Forces and potentials from energy bounds for ¹A₁′, ³A₂″ and ³E′ in two electrons on six charges 3/4 (triangular prism, R = 2.5 bohr)

Two electrons move in the continuum around fixed point charges: a right triangular prism with every edge R has X(1), X(2) and X(3) at its base, and X(4), X(5) and X(6) above them in that order, where R = 2.5. In atomic units Ĥ = h₁ + h₂ + 1/r₁₂, with h = −∇²/2 − (3/4)/r_X(1) − (3/4)/r_X(2) − (3/4)/r_X(3) − (3/4)/r_X(4) − (3/4)/r_X(5) − (3/4)/r_X(6). Energies omit the Coulomb energy among the centres, 9·(9/16)/2.5 + 6·(9/16)/3.5355 ≈ 2.980. The point group is D3h, with X(1) at (1.44, 0, −1.25) and the others placed by symmetry. In each of the sectors ¹A₁′ (totally symmetric), ³A₂″ (transforming like z) and ³E′ (transforming like x), the levels are E₀ ≤ E₁ ≤ …, with each multiplet counted once. What does an enclosure of E₀ prove about the exact state?

Bounds are rounded outwards (lower ones and ρ down, upper ones up), and the factor 2λ + 2c − s is rounded up. Relative widths come from the printed numbers.

Certified lower bounds on the levels of h include −1.8942 (1a₁′), −1.5242 (1a₂″), −1.4416 (1e′), −1.0996 (1e″), −0.9979 (2a₁′), −0.9255 (2e′), −0.7774 (2a₂″) and −0.7477 (3e′). Their sums bound the levels of Ĥ, as the repulsion is positive. Bazley's projection, 1/r₁₂ ≥ (Q r₁₂ Q)⁻¹ with Q spanned by the pairs of 30 orbitals, restores part of it:

sector | some low configurations without repulsion | Bazley's E₀ ≥ | Bazley's E₁ ≥
¹A₁′ | (1a₁′)² −3.7884, (1a₂″)² −3.0484, 1a₁′ 2a₁′ −2.8921 | −3.3371 | −2.6888
³A₂″ | 1a₁′ 1a₂″ −3.4184, 1a₁′ 2a₂″ −2.6716, 1e′ 1e″ −2.5412 | −3.0879 | −2.4413
³E′ | 1a₁′ 1e′ −3.3358, 1a₁′ 2e′ −2.8197, 1a₁′ 3e′ −2.6419 | −3.0006 | −2.5212

A normalized ψ of K correlated Gaussians has λ = ⟨Ĥ⟩ and r = (Ĥ − λ)ψ. Even with half its kinetic energy, h is certified to stay above −2.2. So with T the electrons' kinetic energy and any s > 0, Ĥ + c ≥ (T + s)/2 for c = 4.4 + s/2. Given ρ ≤ E₁ and μ ≥ ⟨r|(Ĥ + c)⁻¹|r⟩, the weighted Temple inequality bounds λ − E₀ by ε = μ(ρ + c)/(ρ − λ). Where Bazley's bound on E₀ is closer, ε is the distance to that. The part χ of ψ orthogonal to the exact state lies above ρ and has ⟨χ|Ĥ − E₀|χ⟩ ≤ ε, so ‖χ‖² ≤ b = ε/(ρ − λ) and ⟨χ|T|χ⟩ ≤ τ = 2ε + (2λ + 2c − s)b. By hydrogen's inequality ⟨χ|1/r|χ⟩ ≤ ‖χ‖‖∇χ‖, its 1/r₁₂ is at most √(bτ), and its Σ1/r over both electrons twice that. For an operator A ≥ 0, √⟨A⟩ obeys the triangle inequality, so the exact mean lies between the two values (√⟨ψ|A|ψ⟩ ± √⟨χ|A|χ⟩)², once the larger is divided by 1 − b. Each step is rounded outwards, with μ covering the rounding of λ, and each ± has one more unit in its last digit for the rounding of the root before it. Each Σ1/r is averaged over equivalent centres.

¹A₁′ has ρ = −2.689, s = 0.5 and c = 4.65. Some smaller bases give:

K | λ | μ | ε | b | τ | √(T in ψ) ± √τ | exact T
8 | −3.3248 | 0.00327 | 0.0101 | 0.0159 | 0.0546 | 0.836 ± 0.235 | [0.36, 1.17]
16 | −3.32587 | 0.000491 | 0.00152 | 0.00239 | 0.00818 | 0.8367 ± 0.0906 | [0.55, 0.87]
32 | −3.326029 | 7.67×10⁻⁵ | 0.000237 | 0.000373 | 0.00128 | 0.8369 ± 0.0359 | [0.64, 0.77]

At K = 64 (53 s), λ = −3.3260522 and μ = 8.65×10⁻⁶. Rounding up, ε = 0.0000267, b = 0.0000267/0.6370522 = 4.20×10⁻⁵, τ = 2·0.0000267 + 2.15·4.20×10⁻⁵ = 0.000144 and √(bτ) = 7.78×10⁻⁵.

A | mean in ψ | its root ± √(bound in χ) | exact mean | relative width
T | 0.70043 | 0.8369 ± 0.0121 | [0.680, 0.721] | 5.9%
1/r₁₂ | 0.411816 | 0.64173 ± 0.00884 | [0.400, 0.424] | 5.8%
Σ1/r_X(1) | 0.98629 | 0.9931 ± 0.0126 | [0.961, 1.012] | 5.2%

³A₂″ has ρ = −2.442, s = 1 and c = 4.9. Some smaller bases give:

K | λ | μ | ε | b | τ | √(T in ψ) ± √τ | exact T
8 | −3.08065 | 0.00260 | 0.00725 | 0.0114 | 0.0446 | 0.976 ± 0.213 | [0.58, 1.44]
16 | −3.08164 | 0.000477 | 0.00184 | 0.00288 | 0.0113 | 0.976 ± 0.108 | [0.75, 1.18]
32 | −3.081822 | 6.27×10⁻⁵ | 0.000241 | 0.000377 | 0.00148 | 0.9762 ± 0.0386 | [0.87, 1.04]

At K = 64 (51 s), λ = −3.0818443 and μ = 8.33×10⁻⁶. Rounding up, ε = 0.0000321, b = 0.0000321/0.6398443 = 5.02×10⁻⁵, τ = 2·0.0000321 + 2.64·5.02×10⁻⁵ = 0.000197 and √(bτ) = 9.95×10⁻⁵.

A | mean in ψ | its root ± √(bound in χ) | exact mean | relative width
T | 0.95292 | 0.9762 ± 0.0142 | [0.925, 0.981] | 5.9%
1/r₁₂ | 0.321905 | 0.56737 ± 0.00999 | [0.310, 0.334] | 7.5%
Σ1/r_X(1) | 0.96815 | 0.9839 ± 0.0143 | [0.940, 0.997] | 5.9%

³E′ has ρ = −2.522, s = 1 and c = 4.9. Some smaller bases give:

K | λ | μ | ε | b | τ | √(T in ψ) ± √τ | exact T
8 | −2.9914 | 0.00524 | 0.0092 | 0.0196 | 0.0737 | 0.970 ± 0.273 | [0.4, 1.6]
16 | −2.99360 | 0.00110 | 0.00555 | 0.0118 | 0.0444 | 0.971 ± 0.212 | [0.57, 1.42]
32 | −2.99398 | 0.000227 | 0.00115 | 0.00244 | 0.00919 | 0.9711 ± 0.0960 | [0.76, 1.15]

At K = 64 (48 s), λ = −2.994067 and μ = 4.11×10⁻⁵. Rounding up, ε = 0.000208, b = 0.000208/0.472067 = 0.000441, τ = 2·0.000208 + 2.82·0.000441 = 0.00166 and √(bτ) = 0.000856.

A | mean in ψ | its root ± √(bound in χ) | exact mean | relative width
T | 0.94303 | 0.9711 ± 0.0409 | [0.86, 1.03] | 18%
1/r₁₂ | 0.32564 | 0.5706 ± 0.0294 | [0.292, 0.361] | 21%
Σ1/r_X(1) | 0.94728 | 0.9733 ± 0.0415 | [0.86, 1.04] | 19%

The total energy E is E₀ ∈ [λ − ε, λ] plus the centres' own [2.9795, 2.9796]. The virial theorem gives the force on a uniform stretch, −R dE/dR = E + ⟨T⟩:

state | E | E + ⟨T⟩ | dE/dR | the frame tends to
¹A₁′ | [−0.3466, −0.3464] | [0.3334, 0.3746] | [−0.150, −0.133] | expand
³A₂″ | [−0.1024, −0.1022] | [0.8226, 0.8788] | [−0.352, −0.329] | expand
³E′ | [−0.0148, −0.0144] | [0.8452, 1.0156] | [−0.407, −0.338] | expand

The exact means are ordered (with overlapping ones in braces) as follows.
T: ¹A₁′ < {³E′, ³A₂″}
1/r₁₂: {³E′, ³A₂″} < ¹A₁′
Σ1/r_X(1): {³E′, ³A₂″, ¹A₁′}